Cutting planes from counting electrons and coupling spins: 8 electrons in 6 orbitals of diaminocarbene with its N1–C–N3 angle at 155°

Diaminocarbene (CH₄N₂, SMILES N[C]N, with its heavy atoms numbered from the left), with its N1–C–N3 angle set to 155°. Bond lengths in Å: N1–C, C–N3 1.33; N3–H7 1.00. We keep 8 electrons in 6 delocalized RHF/6-31G orbitals, named by their main parts, and freeze the other 16. Filled in the mean field: 1 = σ(N3–H7), 2 = π(N1–C) + π(C–N3), 3 = π(N1–C) − π(C–N3), 4 = sp(C). Empty: 5 = π*(N1–C–N3), 6 = σ*(N3–H7).

H = Σ h_pq E_pq + ½ Σ (pq|rs)(E_pq E_rs − δ_qr E_ps), where E_pq = a_p†a_q + b_p†b_q, and a and b annihilate up and down electrons. Our bounds are for this finite model, defined by these rounded integrals, with h_pq = h_qp, (pq|rs) = (qp|rs) = (rs|pq) and all others zero. Repulsion integrals under 4 were replaced by their mean field. All energies are in millihartree.
h11 = −3585, h22 = −2915, h33 = −2785, h44 = −2808, h55 = −2698, h66 = −2426, h14 = 9, h16 = −389, h23 = 323, h25 = 74, h35 = 191, h46 = 35
(11|11) = 757, (11|22) = 350, (11|33) = 369, (11|44) = 305, (11|55) = 329, (11|66) = 675, (22|22) = 403, (22|33) = 403, (22|44) = 358, (22|55) = 415, (22|66) = 321, (33|33) = 423, (33|44) = 312, (33|55) = 374, (33|66) = 337, (44|44) = 592, (44|55) = 486, (44|66) = 285, (55|55) = 540, (55|66) = 303, (66|66) = 667
(12|12) = 20, (13|13) = 27, (14|14) = 16, (15|15) = 10, (16|16) = 165, (23|23) = 185, (24|24) = 10, (25|25) = 80, (26|26) = 9, (35|35) = 67, (36|36) = 12, (45|45) = 36, (46|46) = 10, (56|56) = 6
(11|14) = −62, (11|16) = 63, (11|23) = −173, (11|25) = 44, (11|35) = −103, (11|46) = 19, (22|14) = 7, (22|16) = 68, (22|25) = 12, (22|46) = −10, (33|16) = 76, (33|25) = 51, (33|46) = −7, (44|14) = 39, (44|16) = 28, (44|25) = −87, (44|46) = −31, (55|14) = 26, (55|16) = 57, (55|25) = −74, (55|46) = −21, (66|14) = −56, (66|16) = 8, (66|23) = −152, (66|25) = 38, (66|35) = −91, (66|46) = 29
(12|13) = −23, (12|15) = 13, (12|26) = 11, (12|36) = −13, (12|45) = −6, (12|56) = 9, (13|15) = −16, (13|26) = −13, (13|36) = 15, (13|45) = 5, (13|56) = −11, (14|16) = 7, (14|23) = 18, (14|25) = −18, (14|35) = 12, (14|46) = −8, (15|26) = 8, (15|36) = −9, (15|56) = 7, (16|23) = −54, (16|25) = 22, (16|35) = −35, (16|46) = −25, (23|35) = 105, (23|46) = −6, (24|45) = −17, (25|46) = 7, (26|36) = −11, (26|56) = 7, (36|56) = −8, (45|56) = −5

How far can a lower bound on the energy E of the lowest singlet be raised by linear inequalities that can be derived by hand, with no new matrix conditions? The variational 2-RDM (two-electron reduced density matrix) lower bound, or bootstrap, is a semidefinite program. Its unknowns are the one- and two-body moments (expectation values), and it minimizes ⟨H⟩ under conditions that the true state meets. The moments that it finds, the minimizer, need not be those of any state. They can be taken real, and averaged over spin rotations and the changes of orbitals' signs that leave H unchanged. We start with the sum rules ⟨N⟩ = 8, ⟨E_pq N⟩ = 8⟨E_pq⟩ and ⟨S²⟩ = 0, and with ⟨O†O⟩ ≥ 0 for every O that removes two electrons (the P condition), adds two (Q) or moves one (G). At each step we try several further conditions, and keep the cheapest that gains at least two thirds as much as the best.

For orbital 1, say, α1 = a1†a1, β1 = b1†b1, α1′ = 1 − α1, n1 = E11, m1 = 2 − n1, S1 is its spin, and z1 and s1 project on zero and single occupation. A configuration lists the number of electrons in each orbital. The upper bound comes from a trial state, here the lowest singlet eigenvector, at −14168.788. Its main configurations, with their weights rounded down, are 222200 97.7%, 022202 0.66%, 222020 0.48%, 202220 0.42%, 220220 0.29%, 121211 0.14%. Numbers are computed in floating point unless they are called proved. Proved bounds are rounded outwards. Unproved energies and gains can be off by 1 in their last digit, as we round them so that they add up. Working uses the printed numbers, an expectation value given without working uses the unrounded moments, and a 0 may be a small number rounded.

Step 1. P, Q and G give −14170.245, which leaves a gap of 1.457. We show a few of the moments, rounded, in units of 10⁻⁴. We mostly pick ones that differ a lot from the trial state's, or that a test below depends on.
moment | meaning | trial state | minimizer
z3 | orbital 3 empty | 30 | 39
m1n5 | holes in σ(N3–H7) times electrons in π*(N1–C–N3) | 25 | 129
n5n6 | electrons in π*(N1–C–N3) times electrons in σ*(N3–H7) | 27 | 212
S3·S4 | spin correlation of orbital 3 and sp(C) | 0 | −6
S3·S6 | spin correlation of orbital 3 and σ*(N3–H7) | 3 | 14
S5·S6 | spin correlation of π*(N1–C–N3) and σ*(N3–H7) | −8 | −28
E32 | an electron from orbital 2 to orbital 3 | 9 | 21
Against the trial state, the minimizer changes the terms of H that move no electrons by +2.52. Among the others, it saves most on moving an electron from orbital 2 to orbital 3 (−0.75), then a pair from orbital 3 to π*(N1–C–N3) (−0.66), then two electrons from σ(N3–H7) and orbital 3 to π*(N1–C–N3) and σ*(N3–H7) (−0.45).
With K = n5 + n6 electrons excited, ⟨K(K − 1)⟩/⟨K⟩ would be 1 for double excitations alone. It is 1.00 in the trial state and 1.63 in the minimizer, whose excitations come in larger bunches.

To find the numbered tests, we scan thousands of simple inequalities at the minimizer, and pick a few that it breaks, favouring short ones with a large estimated gain. For contrast, we sometimes add one that it meets.

(1) X = α1′ + β5 − α6 takes integer values, so X(X − 1) ≥ 0.
⟨½X(X − 1)⟩ = ⟨α6 + α1′β5 − α1′α6 − β5α6⟩ = 101 + 36 − 83 − 62 = −8, which is impossible. The trial state gives 5.8. Mixing in 8/13.8 ≈ 58% of the trial state would repair it, so alone it can close at most that much of the gap.

(2) The spin of σ*(N3–H7) can couple to orbital 3 only while that holds one electron, and S3·S6 is −¾ in a singlet and ¼ in a triplet. So S3·S6 ≤ ¼ s3.
⟨¼ s3 − S3·S6⟩ = ¼(14) − 14 = −10.5, which is impossible. The trial state gives 0.7.

(3) The spin of orbital 3 can't pair fully with σ(N3–H7), sp(C) and π*(N1–C–N3) at once. They have spin j ≤ 3/2, and its product with a spin ½ is at least −(j + 1)/2. So S3·(S1 + S4 + S5) ≥ −(5/4) s3.
⟨(5/4) s3 + S1·S3 + S3·S4 + S3·S5⟩ = (5/4)(14) + (−7) + (−6) + (−11) = −6.5, which is impossible. The trial state gives 5.6. So alone it can close at most 6.5/12.1 ≈ 54% of the gap.

A condition's cost is its number of Lagrange multipliers: one for an equation or inequality, and r(r + 1)/2 for each spin block with r rows, which makes 2034 for P, Q and G. Its gain is the rise in the bound when we add it and solve again.
condition | cost | gain
(1) alone | 1 | 0.078
(2) alone | 1 | 0.084
(3) alone | 1 | 0.023
(2) for every choice of orbitals | 30 | 0.121
(1) for every choice of orbitals | 60 | 0.078
We keep (2) alone, and the gap falls to 1.373.

Step 2. The unit is now 10⁻⁵.
moment | meaning | trial state | minimizer
m1n5 | holes in σ(N3–H7) times electrons in π*(N1–C–N3) | 247 | 1263
n5n6 | electrons in π*(N1–C–N3) times electrons in σ*(N3–H7) | 271 | 2050
S2·S6 | spin correlation of orbital 2 and σ*(N3–H7) | 12 | 103
S5·S6 | spin correlation of π*(N1–C–N3) and σ*(N3–H7) | −80 | −241
E32 | an electron from orbital 2 to orbital 3 | 92 | 203
⟨K(K − 1)⟩/⟨K⟩ is 1.62, against 1.00 in the trial state.

(4) X = α1′ + α5 − β6 takes integer values, so X(X − 1) ≥ 0.
⟨½X(X − 1)⟩ = ⟨β6 + α1′α5 − α1′β6 − α5β6⟩ = 1010 + 279 − 750 − 593 = −54, which is impossible. The trial state gives 105. So alone it can close at most 54/159 ≈ 34% of the gap.

(5) W = S2·S5 − 2 S2·S6 vanishes unless orbital 2 has an unpaired electron. If only orbital 5 has one too, W ≥ −¾, and if only 6 has, W ≥ −½. If both have, W is −¼ in the quartet and ¼ ± ½√7 in the doublets. So, rounding down, W ≥ −(9/8) s2.
⟨(9/8) s2 + S2·S5 − 2 S2·S6⟩ = (9/8)(173) + (−143) − 2(103) ≈ −154, which is impossible. The trial state gives 66. So alone it can close at most 154/220 ≈ 70% of the gap.

(6) The spin of σ*(N3–H7) can couple to orbital 2 only while that holds one electron. So S2·S6 ≤ ¼ s2.
⟨¼ s2 − S2·S6⟩ = ¼(173) − 103 ≈ −60, which is impossible. The trial state gives 32. So alone it can close at most 60/92 ≈ 65% of the gap.

(7) Let T = S2 + S3 + S5, the spin of orbitals 2, 3 and 5, and X = s5 − s2 − s3. If just 5 is singly occupied, X = 1 and a spin is left over, so T² ≥ ¾. Otherwise X ≤ 0. So T² ≥ ¾X.
⟨T² − ¾X⟩ = ⟨(3/2) s2 + (3/2) s3 + 2 S2·S3 + 2 S2·S5 + 2 S3·S5⟩ = (3/2)(173) + (3/2)(192) + 2(−4) + 2(−143) + 2(−112) = 29.5, so it holds. The trial state gives 89.

A triangle inequality says that the probabilities of an occupation pattern on three spin orbitals and of its opposite have a nonnegative sum.
condition | cost | gain
(4) alone | 1 | 0.018
(5) alone | 1 | 0.030
(6) alone | 1 | 0.030
(1) alone | 1 | 0.043
(6) for every choice of orbitals | 30 | 0.037
(7) for every choice of orbitals | 60 | 0.000
(1) for every choice of orbitals | 60 | 0.043
(4) for every choice of orbitals | 120 | 0.018
(5) for every choice of orbitals | 120 | 0.032
all triangle inequalities | 440 | 0.047
We keep (1) alone, and the gap falls to 1.330.

Step 3.
moment | meaning | trial state | minimizer
z2 | orbital 2 empty | 432 | 479
m3m4 | holes in orbital 3 times holes in sp(C) | 5 | 289
n5n6 | electrons in π*(N1–C–N3) times electrons in σ*(N3–H7) | 271 | 2007
S1·S5 | spin correlation of σ(N3–H7) and π*(N1–C–N3) | 45 | 141
E32 | an electron from orbital 2 to orbital 3 | 92 | 184
⟨K(K − 1)⟩/⟨K⟩ is 1.63, against 1.00 in the trial state.

(8) An orbital that is empty or doubly occupied acts as a spin ½ (Anderson's pseudospin), which adding a pair flips. W = ¼[(n3 − 1)(n4 − 1) + (E34² + E43²)] is a product of the pseudospins of orbital 3 and sp(C). It is ¼ or −¾ if neither is singly occupied, and otherwise 0. So W ≤ ¼(1 − s4).
⟨¼(1 − s4) − W⟩ = ⟨¼ m3 + ½ z4 − ¼ m3m4 − ½ E43²⟩ = ¼(891) + ½(527) − ¼(289) − ½(855) = −13.5, which is impossible. The trial state gives 52. So alone it can close at most 13.5/65.5 ≈ 21% of the gap.

(9) The spin of π*(N1–C–N3) can couple to σ(N3–H7) only while that holds one electron. So S1·S5 ≤ ¼ s1.
⟨¼ s1 − S1·S5⟩ = ¼(276) − 141 = −72, which is impossible. The trial state gives 20.6. So alone it can close at most 72/92.6 ≈ 78% of the gap.

(10) W = 5 S2·S5 − 3 S2·S6 vanishes unless orbital 2 has an unpaired electron. If only orbital 5 has one too, W ≥ −15/4, and if only 6 has, W ≥ −¾. If both have, W is ½ in the quartet and −4 or 3 in the doublets. So W ≥ −4 s2.
⟨4 s2 + 5 S2·S5 − 3 S2·S6⟩ = 4(187) + 5(−136) − 3(88) = −196, which is impossible. The trial state gives 126. So alone it can close at most 196/322 ≈ 61% of the gap.

condition | cost | gain
(8) alone | 1 | 0.003
(9) alone | 1 | 0.020
(10) alone | 1 | 0.007
(8), (9) and (10) | 3 | 0.029
(8) for every choice of orbitals | 30 | 0.005
(9) for every choice of orbitals | 30 | 0.032
(6) for every choice of orbitals | 30 | 0.032
(10) for every choice of orbitals | 120 | 0.007
all triangle inequalities | 440 | 0.004
The last addition has cut the gain of all triangle inequalities from 0.047 to 0.004. We keep (8), (9) and (10), and the gap falls to 1.301.

One more scan finds no promising inequality that differs much from the earlier tests, so we stop.

Erdahl's T1 condition is ⟨O†O + OO†⟩ ≥ 0 for any sum O of products of three annihilators. The three-body terms cancel. T2 is like T1, but for products of a creator followed by two annihilators. T2′ extends T2 by letting each of its two squares add its own single annihilators, on any of the same orbitals, to O.
These three additions cost 5, and close 11% of the gap. Leaving out each addition in turn would lose 0.040, 0.043 and 0.029. For comparison, P, Q and G would leave 0.573 with all of T1 at a cost of 2695, or 0.010 with all of T2′ at a cost of 30201. On top of all of T2′, our inequalities would add next to nothing.

For the conditions that we kept, the Lagrange multipliers write H as a constant plus terms with nonnegative expectation values (a sum-of-squares certificate, too long to print). Rounding them and the trial state, checking in exact arithmetic and rounding the result outwards proves −14170.089 ≤ E ≤ −14168.788.
Evaluating the certificate in the trial state shows where the remaining gap is, rounded so as to add up: 0.074 in P, 0.356 in Q, 0.748 in G, 0.007 in (2), 0.086 in (1) and 0.030 in (8), (9) and (10).